Closed-walk bounds for the Γ-matrix Kitaev model on a bond-depleted square lattice, K = (3, 3, 1)

Spins 3/2, each with five anticommuting Hermitian matrices Γ that square to 1, sit on an infinite square lattice with 1/4 of its bonds removed. Its 2D cell has four sites (A, B1, B2, C), and B1(1,0) is B1 shifted by (1,0) cells. Each cell's six bonds form three symmetry classes:
class 1, K₁ = 3: A–B1, A–B2 (making three-site paths)
class 2, K₂ = 3: B1–C, B2–C (making three-site paths)
class 3, K₃ = 1: A–B1(1,0), A–B2(0,1) (making three-site paths)
A site uses a different Γ for each of its bonds in H = Σ K ΓᵢΓⱼ. Bound the ground-state energy per site, e, without assuming a flux sector.

Bounds are rounded outwards (lower ones down, upper ones up), and any percentage after “over” down. Gaps come from the printed bounds.

Kitaev's mapping turns H into free Majorana fermions with conserved bond signs uᵢⱼ = −uⱼᵢ = ±1. For the best signs, e = −⟨|ε|⟩/2, averaged over the eigenvalues ε of Mᵢⱼ = iKuᵢⱼ. Row sums show |ε| ≤ 8. The moments μₙ = ⟨εⁿ⟩ count closed walks, and odd loops cancel against their reverses. Let w₁, w₂, w₃ be the mean product of iu around these loops, from −1 (π flux) to 1:
w₁: A–B1–C–B2, one square a cell
w₂: A–B1(1,0)–A(1,0)–B2(1,1)–A(1,1)–B1(1,1)–A(0,1)–B2(0,1), one octagon a cell
w₃: A–B1(1,0)–A(1,0)–B2(1,1)–C(1,1)–B1(1,1)–A(0,1)–B2(0,1), one octagon a cell
With ΣK² = 20 at A, 19 at B1 and 18 at C,
  μ₂ = 19
  μ₄ = 560 + 162w₁
  μ₆ = 18742 + 9720w₁
  μ₈ = 682244 + 464940w₁ + 324w₂ + 324w₃

Cauchy–Schwarz gives e ≥ −√μ₂/2 ≥ −2.1795. An even polynomial that touches t = |ε| from above at 4 and 5 uses more:
  40400 + 6141t² − 102t⁴ + t⁶ − 29160t = (t − 4)²(t − 5)²(101 + 18t + t²) ≥ 0.
Averaging gives 29160⟨|ε|⟩ ≤ 118701 − 6804w₁, which is at most 125505, at w₁ = −1. So e ≥ −2789/1296 > −2.1521.

For a trial sector, take u = 1 along each bond as listed, but −1 on A–B2, repeated in every cell. Then w₁ = −1, w₂ = 1 and w₃ = −1, and this sector has μ₄ = 398 and μ₆ = 9022. Hölder's inequality gives e ≤ −√(μ₂³/μ₄)/2 ≤ −2.0756, and polynomials under |ε| of degree 8, 12, 16 and 60 give −2.1453, −2.1502, −2.1507 and −2.1507. An uncertified band sum is −2.1508.

Any even polynomial above |ε| on [0, 8] bounds e from below once every loop is given its worst flux. A linear program picks one of each degree, and Sturm's theorem checks it. The last two columns describe the uncertified optimum, and like the gap they use the loop relations.
degree | loop types | e ≥ | with loop relations | relative gap to −2.1507 | touches at t | w₁, w₂, w₃
2 | 0 | −2.1795 | −2.1795 | 1.3% | 4.4 | –
4 | 1 | −2.1653 | −2.1653 | 0.68% | 4.3, 8.0 | −1
6 | 1 | −2.1518 | −2.1518 | 0.051% | 3.7, 5.1 | −1
8 | 3 | −2.1516 | −2.1514 | 0.033% | 3.6, 5.0, 8.0 | −1, 1, −1
10 | 6 | −2.1512 | −2.1509 | 0.0093% | 3.4, 4.4, 5.3 | −1, 1, −1
12 | 13 | −2.1511 | −2.1509 | 0.0093% | 3.4, 4.4, 5.3, 8.0 | −1, 1, −1
14 | 28 | −2.1511 | −2.1508 | 0.0046% | 3.2, 3.9, 4.0, 4.9, 5.5 | −1, 1, −1
16 | 83 | −2.1511 | −2.1508 | 0.0046% | 3.2, 3.9, 4.8, 4.9, 5.4, 5.5, 8.0 | −1, 1, −1
Loops of types 1 and 2 merge into one of type 3, whose sign is their product. That relation requires −w₁ − w₂ − w₃ ≤ 1. Without the relations, the optimum at degree 8 has w₁ = −1, w₂ = −1 and w₃ = −1, which makes the left side 3.

The best lower bound is the table's entry for degree 14 with loop relations, from a separate polynomial that isn't printed. So −2.1508 ≤ e ≤ −2.1507. At degree 16 with the loop relations, w₁ ≥ −0.99 would force e ≥ −2.1490, so over 99% of those squares have π flux.